Weighted cluster bounds for the infinite-U Hubbard model on the diamond lattice at n = 5/8

Spin-½ electrons move on an infinite three-dimensional lattice with sites A and B in each cell, and the operators c are projected so that no site is doubly occupied. Each cell's bonds, with the far end's cell offset in brackets, are A–B, B–A(1,0,0), B–A(0,1,0), B–A(0,0,1). Each site has four bonds.

  H = −Σ_bonds t T_ij,

with T_ij = Σ_σ (c†_iσ c_jσ + h.c.) and n_i = n_i↑ + n_i↓. Here t = 1. There are n = 5/8 electrons per site, or 5/4 per cell, and e is the ground-state energy per site. How well do clusters of 2 to 10 sites bound e from below?

Bounds are rounded outwards (lower ones down, upper ones up). Unless stated otherwise, gaps and percentages come from the printed numbers.

Single bonds. First write H as a sum of two-site operators h.
  4 per cell: h = −T_12. With N = 0 to 2 electrons the lowest levels are 0, −1 and 0.
A bond holds N = 5/4 on average, and the cheapest mixture has N = 1 and 2, with weights 3/4 and 1/4, so e ≥ 2 × [3/4 × (−1) + 1/4 × (0)] = −1.5000.

Upper bounds come from trial states. Uncorrelated sites, filled at random, have energy 0. A Fermi sea with one fixed spin direction on each site (a net spin of 0.31 per site) gives e ≤ −0.8092. Separate rods holding 3/4 of the bonds, in matrix-product states of bond dimension 50, give e ≤ −0.7061. A gap is the distance from a lower bound to −0.8092, relative to the energy 0.8092 gained over the uncorrelated sites.

Anderson's clusters. Averaging a ground state over the lattice's symmetries keeps its energy and gives equivalent terms equal means. All sites are equivalent. So if a cluster operator h has the same total coefficient, for each type of term, as one cell of H − μ Σ n_i, then 2e − 1.25μ = ⟨h⟩, which is at least the lowest level λ of h over all sectors of particle number and Sᶻ. Each bound has its own best μ, and a cluster's means refer to a mixture of the lowest states of h with the right density. The table gives the lower bound on e when each total is shared equally, and when the shares are optimized. Sites are named by position, so B100 is site B of cell (1,0,0).
row | sites | shape | bonds | largest sector | equal weights | optimized | gap | seconds
(a) | A000 B000 A001 | path | 2 | 6 | −1.4143 | −1.3694 | 69% | <0.1
(b) | A000 B000 A001 A010 | star | 3 | 12 | −1.2441 | −1.2048 | 49% | <0.1
(c) | A000 B000 A001 A010 A100 | star | 4 | 30 | −1.1033 | −1.0683 | 32% | <0.1
(d) | B000 A001 B001 A010 B010 A011 | 6-ring | 6 | 90 | −1.1994 | −1.1994 | 48% | <0.1
(e) | A000 B000 A001 B001 A010 A100 | tree | 5 | 90 | −1.2013 | −1.0679 | 32% | 0.3
(f) | A001 B001 B010 A011 B100 A101 A110 | 6-ring, one dangling site | 7 | 210 | −1.1821 | −1.1520 | 42% | 0.3
(g) | A001 B001 A002 B010 A011 B011 A101 | tree | 6 | 210 | −1.1653 | −1.0640 | 31% | 0.3
(h) | B000 A001 B001 A010 B010 B100 A101 A110 | 8-ring | 8 | 560 | −1.2072 | −1.2072 | 49% | 0.2
(i) | A011 B011 A012 A021 B101 B110 A111 B111 | tree | 7 | 560 | −1.1115 | −1.0379 | 28% | 0.5
(j) | B000 A001 B001 A010 B010 A011 A100 B100 A101 | two 6-rings | 10 | 1680 | −1.1338 | −1.1114 | 37% | 0.9
(k) | A011 B011 A012 B012 A021 B101 B110 A111 B111 | tree | 8 | 1680 | −1.1638 | −1.0378 | 28% | 2
(l) | B000 A001 B001 A010 B010 A011 A100 B100 A101 A110 | four 6-rings | 12 | 4200 | −1.0913 | −1.0768 | 33% | 2
(m) | A011 B011 A012 B020 A021 B021 B101 B110 A111 B111 | tree | 9 | 4200 | −1.1438 | −1.0349 | 28% | 4
With equal weights (d), (e), (f), (g), (h), (i), (j), (k) and (m) each lose to some smaller cluster. Optimized, (c) with 5 sites beats every equal-weight row. At equal size, optimized (e) beats (d), (g) beats (f), (i) beats (h), (k) beats (j) and (m) beats (l) despite having fewer bonds.

Number the sites as listed, from 1. Row (a) has bonds 12 23. Its optimized weights, at μ = 0.73, round to
  h = −4(T_12 + T_23)/2 − 1.46 n_2.
With 0, 1, 2, … electrons the lowest levels are about 0.00, −3.651, −3.651, −1.46. The proved minimum gives e ≥ [−3.6512 + 0.73 × 1.25]/2 ≥ −1.3694.

Row (b) has bonds 12 23 24. Its optimized weights, at μ = 1.33, round to
  h = −4(T_12 + T_23 + T_24)/3 − 1.04(n_1 + n_3 + n_4)/3 − 1.62 n_2.
The levels are about 0.00, −3.38, −4.072, −4.072, −2.66. The proved minimum gives e ≥ [−4.0723 + 1.33 × 1.25]/2 = −1.2049. A separate certificate, not shown, has less rounded coefficients, and its own minimum over all particle numbers gives −1.2048.

Row (c) has bonds 12 23 24 25. Its optimized weights, at μ = 1.14, round to
  h = −4(T_12 + T_23 + T_24 + T_25)/4 − 0.91(n_1 + n_3 + n_4 + n_5)/4 − 1.37 n_2.
The levels are about 0.00, −2.88, −3.541, −3.562, −3.561, −2.28. The proved minimum gives e ≥ [−3.5617 + 1.14 × 1.25]/2 ≥ −1.0684. A separate certificate with less rounded coefficients gives −1.0683.

Row (i) has bonds 12 23 24 27 57 67 78. In its certificate, at μ = 1.14, h is the sum over rows of the coefficient times the average of the operators.
operators | equal share | mean at equal shares (uncertified) | optimized coefficient, rounded
T_ij, total −4:
  T_12, T_23, T_24, T_57, T_67, T_78 | 6/7 | 0.60 | −2.89
  T_27 | 1/7 | 0.30 | −1.11
n_i, total −2.28:
  n_1, n_3, n_4, n_5, n_6, n_8 | 3/4 | 0.67 | −0.66
  n_2, n_7 | 1/4 | 0.50 | −1.62
The levels are about 0.00, −2.25, −3.06, −3.33, −3.500, −3.500, −3.502, −3.23, −2.28. The proved minimum gives e ≥ [−3.5017 + 1.14 × 1.25]/2 ≥ −1.0384. A separate certificate with less rounded coefficients gives −1.0379. Equal weights let ⟨T_12⟩ exceed ⟨T_27⟩ by 0.30, and the optimum brings both to about 0.52.

Reweighting (i) gains 0.0736, or 24% of its gap at equal weights. By the unrounded bounds of separate runs, reweighting only n_i gives 49% of that gain and only T_ij gives 47%.

Result: −1.0349 ≤ e ≤ −0.8092, a gap of 28%. The lower bound comes from row (m), by a separate certificate that is not shown.